Weighted Anderson clusters for the spin-(½, 1, 1) Heisenberg diamond chain

Each cell n ∈ ℤ has spins aₙ, bₙ and cₙ of lengths ½, 1 and 1 (ħ = 1), and

H = Σₙ [aₙ·bₙ + aₙ·cₙ + bₙ·aₙ₊₁ + cₙ·aₙ₊₁ + bₙ·cₙ].

Bound the ground-state energy per cell, e, by sharing each coupling among its copies in a finite cluster, equally and then optimally.

Gaps come from the printed, rounded bounds.

If the translates of K add up to H, then e is at least K's lowest level. All bounds are verified and rounded outwards. On the consecutive sites a₁, b₁, c₁, a₂ (written a₁…a₂), equal shares give

K = a₁·b₁ + a₁·c₁ + b₁·a₂ + c₁·a₂ + b₁·c₁.

For total spin 0, with a₁ + b₁ of length ½ or 3/2, the matrix is [[−8/3, −√2/3], [−√2/3, −7/3]]. The sectors of K begin at −3 for total spin 0 (2 multiplets), −2 for 1 (4), 0 for 2 (3) and 3 for 3 (1). So e ≥ −3.

On a₁…b₂, equal shares give

K = (1/2) (a₁·b₁ + a₂·b₂) + a₁·c₁ + b₁·a₂ + c₁·a₂ + b₁·c₁.

The sectors of K begin at −2.699 for total spin 0 (4 multiplets), −3.0513 for 1 (9), −2.181 for 2 (8), −0.141 for 3 (4) and 3 for 4 (1). So e ≥ −3.052.

The lowest multiplet has ⟨a₁·b₁⟩ = 0.19 and ⟨a₂·b₂⟩ = −0.62. To first order, moving part of a positive coupling to a copy with a higher mean raises the level. Optimizing and rounding gives

K = 0.75 a₁·b₁ + 0.25 a₂·b₂ + a₁·c₁ + b₁·a₂ + c₁·a₂ + b₁·c₁.

The sectors of K begin at −2.343 for total spin 0, −2.941 for 1, −2.060 for 2, −0.042 for 3 and 3 for 4. So e ≥ −2.941. This cluster's −2.940 in the table below uses the shares before rounding.

Matrix-product states of bond dimension χ give e ≤ −2.273 (χ = 2), −2.404 (χ = 4) and −2.499999 (χ = 8 to 48). The table has each cluster's lower bound with equal shares, that level's total spin, and the bound with optimized shares. A gap is the distance to −2.499999 as a fraction of |e| ≈ 2.499999.

cluster | spins | states | equal shares | total spin | gap | optimized | gap | time
a₁…a₂ | 4 | 36 | −3 | 0 | 20% | −3 | 20% | 0.01 s
a₁…b₂ | 5 | 108 | −3.052 | 1 | 22% | −2.940 | 18% | 0.02 s
c₁…a₃ | 5 | 108 | −3.052 | 1 | 22% | −2.940 | 18% | 0.03 s
b₁…c₂ | 5 | 162 | −2.5 | degenerate | < 0.001% | −2.5 | < 0.001% | 0.02 s

So −2.5 ≤ e ≤ −2.499999. The lower bound comes from the row b₁…c₂, by a separate certificate that is not printed.

The best trial state, averaged over n, has ⟨aₙ·bₙ⟩ = −0.250, ⟨aₙ·cₙ⟩ = −0.250, ⟨bₙ·aₙ₊₁⟩ = −0.250, ⟨cₙ·aₙ₊₁⟩ = −0.250 and ⟨bₙ·cₙ⟩ = −1.500 (uncertified).

With coupling J on bₙ·cₙ, the cluster a₁…b₂ has these rounded best shares. The upper bounds use χ ≤ 16.

J | equal-share bound | shares of aₙ·bₙ | e ≥ | e ≤
0.25 | −2.610 | 0.45, 0.55 | −2.609 | −2.224
0.5 | −2.479 | 0.75, 0.25 | −2.428 | −1.974
1.5 | −3.753 | 0.9, 0.1 | −3.466 | −3.24999
2 | −4.631 | 1, 0 | −4 | −3.999999